An entropy bound for a polygonal well

(a) A particle in the plane has H = −∇² + N² (ħ²/2m = 1), where N = max[2x + y, 3y − 2x, y − 3x, −3x − 2y, −2x − 3y]. Enclose its lowest energy E₀.
(b) As in (a), with N = max[3x + y, 3y − 2x, y − 3x, −3x − 2y, −2x − 3y].

Bounds are rounded outwards (lower ones down, upper ones up). Percentage gaps come from the rounded numbers as printed.

(a) Cut the polygon N ≤ 1 into triangles from the origin. The polygon's sides are
  2x + y = 1 from (1, −1) to (1/4, 1/2): area 3/8, |∇N|² = 5
  3y − 2x = 1 from (1/4, 1/2) to (−2/7, 1/7): area 5/56, |∇N|² = 13
  y − 3x = 1 from (−2/7, 1/7) to (−1/3, 0): area 1/42, |∇N|² = 10
  −3x − 2y = 1 from (−1/3, 0) to (−1/5, −1/5): area 1/30, |∇N|² = 13
  −2x − 3y = 1 from (−1/5, −1/5) to (1, −1): area 1/5, |∇N|² = 13
So its area is A = 3/8 + 5/56 + 1/42 + 1/30 + 1/5 = 101/140, and |∇N|² has the mean μ = (15/8 + 65/56 + 5/21 + 13/30 + 13/5)/(101/140) = 883/101.

The logarithmic Sobolev inequality and Gibbs's principle give βE₀ ≥ 2 + ln(πβ/Z) for every β > 0, where Z = ∫exp(−βN²) = A/β. The best β makes the right side 2. The logarithmic Sobolev bound is E₀ ≥ 2√(π/A) = 2√(140π/101) = 4√3535·√π/101 > 4.17.

The state exp(−aN²/2) has the energy μa + 1/a. The best width of the trial state gives E₀ ≤ 2√μ = 2√(883/101) = 2√89183/101 < 5.92.

So 4.17 ≤ E₀ ≤ 5.92, a gap of 30% of the upper bound. A grid gives about 4.68 (uncertified).

(b) The polygon's sides are
  3x + y = 1 from (4/7, −5/7) to (2/11, 5/11): area 15/77, |∇N|² = 10
  3y − 2x = 1 from (2/11, 5/11) to (−2/7, 1/7): area 6/77, |∇N|² = 13
  y − 3x = 1 from (−2/7, 1/7) to (−1/3, 0): area 1/42, |∇N|² = 10
  −3x − 2y = 1 from (−1/3, 0) to (−1/5, −1/5): area 1/30, |∇N|² = 13
  −2x − 3y = 1 from (−1/5, −1/5) to (4/7, −5/7): area 9/70, |∇N|² = 13
So its area is A = 15/77 + 6/77 + 1/42 + 1/30 + 9/70 = 353/770, and |∇N|² has the mean μ = (150/77 + 78/77 + 5/21 + 13/30 + 117/70)/(353/770) = 4084/353.

The logarithmic Sobolev bound is E₀ ≥ 2√(π/A) = 2√(770π/353) = 2√271810·√π/353 > 5.23.

The best width of the trial state gives E₀ ≤ 2√μ = 2√(4084/353) = 4√360413/353 < 6.81.

So 5.23 ≤ E₀ ≤ 6.81, a gap of 23% of the upper bound. A grid gives about 5.65 (uncertified).